Kerr modes with frequency doubling on a square

The a are boson annihilation operators, with no limit on the numbers n = a†a. Enclose the lowest eigenvalue E₀ of
  (a) H = −8a₁†a₁ − 8a₂†a₂ − 4a₃†a₃ − 8a₄†a₄ + 2a₁†²a₁² + 3a₂†²a₂² + 3a₃†²a₃² + 2a₄†²a₄² − (4a₂†²a₁ + 6a₄†²a₁ + a₃†²a₂ + 4a₄†²a₃ + h.c.)
  (b) H = −4a₁†a₁ − 4a₃†a₃ + 3a₁†²a₁² + 3a₂†²a₂² + 3a₃†²a₃² + 3a₄†²a₄² − (3a₂†²a₁ + 6a₄†²a₁ + 6a₃†²a₂ + 3a₄†²a₃ + h.c.)
  (c) H = 6a₁†a₁ − 2a₂†a₂ − 4a₃†a₃ − 2a₄†a₄ + a₁†²a₁² + 2a₂†²a₂² + a₃†²a₃² + 2a₄†²a₄² − (2a₂†²a₁ + 2a₄†²a₁ + 2a₃†²a₂ + 2a₄†²a₃ + h.c.)
  (d) H = −8a₁†a₁ − 8a₂†a₂ − 8a₃†a₃ − 8a₄†a₄ + a₁†²a₁² + a₂†²a₂² + a₃†²a₃² + a₄†²a₄² − (2a₂†²a₁ + 2a₄†²a₁ + 2a₃†²a₂ + 2a₄†²a₃ + h.c.)

(a) With |A|² = A†A, put each term that changes the n's into a square:
  2|2a₁ − a₂²|² = 8a₁†a₁ + 2a₂†²a₂² − (4a₂†²a₁ + h.c.)
  |6a₁ − a₄²|² = 36a₁†a₁ + a₄†²a₄² − (6a₄†²a₁ + h.c.)
  (1/2)|2a₂ − a₃²|² = 2a₂†a₂ + (1/2)a₃†²a₃² − (a₃†²a₂ + h.c.)
  (2/3)|6a₃ − a₄²|² = 24a₃†a₃ + (2/3)a₄†²a₄² − (4a₄†²a₃ + h.c.)
Since a†²a² = n(n − 1), what is left is a function of each whole number n:
  2n₁(n₁ − 1) − 52n₁ ≥ −364, at n₁ = 13
  n₂(n₂ − 1) − 10n₂ ≥ −30, at n₂ = 5
  (5/2)n₃(n₃ − 1) − 28n₃ ≥ −93, at n₃ = 6
  (1/3)n₄(n₄ − 1) − 8n₄ ≥ −52, at n₄ = 12
The squares are nonnegative, so adding all this gives E₀ ≥ −539.

For an upper bound, take coherent states with α = (3.5, 2.5, 2.5, 4), which replace each a and a† by its α. Then ⟨H⟩ = −8·12.25 − 8·6.25 − 4·6.25 − 8·16 + 2·150.0625 + 3·39.0625 + 3·39.0625 + 2·256 − 8·21.875 − 12·56 − 2·15.625 − 8·40 = −452.75.

Hence −539 ≤ E₀ ≤ −452.75, a gap of 19% of the trial energy's depth below the vacuum (at 0).

(b) Take
  (3/2)|2a₁ − a₂²|² = 6a₁†a₁ + (3/2)a₂†²a₂² − (3a₂†²a₁ + h.c.)
  2|3a₁ − a₄²|² = 18a₁†a₁ + 2a₄†²a₄² − (6a₄†²a₁ + h.c.)
  2|3a₂ − a₃²|² = 18a₂†a₂ + 2a₃†²a₃² − (6a₃†²a₂ + h.c.)
  |3a₃ − a₄²|² = 9a₃†a₃ + a₄†²a₄² − (3a₄†²a₃ + h.c.)
What is left is
  3n₁(n₁ − 1) − 28n₁ ≥ −80, at n₁ = 5
  (3/2)n₂(n₂ − 1) − 18n₂ ≥ −63, at n₂ = 6
  n₃(n₃ − 1) − 13n₃ ≥ −49, at n₃ = 7
  nothing on site 4
So E₀ ≥ −192.

For an upper bound, take coherent states with α = (2.2, 2.2, 2.6, 2.6). Then ⟨H⟩ = −4·4.84 − 4·6.76 + 3·23.4256 + 3·23.4256 + 3·45.6976 + 3·45.6976 − 6·10.648 − 12·14.872 − 12·14.872 − 6·17.576 = −157.9328.

Hence −192 ≤ E₀ ≤ −157.9328, a gap of 22% of the trial energy's depth below the vacuum (at 0).

(c) Take
  |2a₁ − a₂²|² = 4a₁†a₁ + a₂†²a₂² − (2a₂†²a₁ + h.c.)
  (2/3)|3a₁ − a₄²|² = 6a₁†a₁ + (2/3)a₄†²a₄² − (2a₄†²a₁ + h.c.)
  (1/2)|4a₂ − a₃²|² = 8a₂†a₂ + (1/2)a₃†²a₃² − (2a₃†²a₂ + h.c.)
  |2a₃ − a₄²|² = 4a₃†a₃ + a₄†²a₄² − (2a₄†²a₃ + h.c.)
What is left is
  n₁(n₁ − 1) − 4n₁ ≥ −6, at n₁ = 2
  n₂(n₂ − 1) − 10n₂ ≥ −30, at n₂ = 5
  (1/2)n₃(n₃ − 1) − 8n₃ ≥ −36, at n₃ = 8
  (1/3)n₄(n₄ − 1) − 2n₄ ≥ −4, at n₄ = 3
So E₀ ≥ −76.

For an upper bound, take coherent states with α = (1.6, 2, 2.8, 2.2). Then ⟨H⟩ = 6·2.56 − 2·4 − 4·7.84 − 2·4.84 + 6.5536 + 2·16 + 61.4656 + 2·23.4256 − 4·6.4 − 4·7.744 − 4·15.68 − 4·13.552 = −60.3136.

Hence −76 ≤ E₀ ≤ −60.3136, a gap of 26% of the trial energy's depth below the vacuum (at 0).

(d) Take
  (1/2)|4a₁ − a₂²|² = 8a₁†a₁ + (1/2)a₂†²a₂² − (2a₂†²a₁ + h.c.)
  (1/3)|6a₁ − a₄²|² = 12a₁†a₁ + (1/3)a₄†²a₄² − (2a₄†²a₁ + h.c.)
  (1/2)|4a₂ − a₃²|² = 8a₂†a₂ + (1/2)a₃†²a₃² − (2a₃†²a₂ + h.c.)
  (1/2)|4a₃ − a₄²|² = 8a₃†a₃ + (1/2)a₄†²a₄² − (2a₄†²a₃ + h.c.)
What is left is
  n₁(n₁ − 1) − 28n₁ ≥ −210, at n₁ = 14
  (1/2)n₂(n₂ − 1) − 16n₂ ≥ −136, at n₂ = 16
  (1/2)n₃(n₃ − 1) − 16n₃ ≥ −136, at n₃ = 16
  (1/6)n₄(n₄ − 1) − 8n₄ ≥ −100, at n₄ = 24
So E₀ ≥ −582.

For an upper bound, take coherent states with α = (3.5, 4, 4, 4.5). Then ⟨H⟩ = −8·12.25 − 8·16 − 8·16 − 8·20.25 + 150.0625 + 256 + 256 + 410.0625 − 4·56 − 4·70.875 − 4·64 − 4·81 = −531.375.

Hence −582 ≤ E₀ ≤ −531.375, a gap of 9.5% of the trial energy's depth below the vacuum (at 0).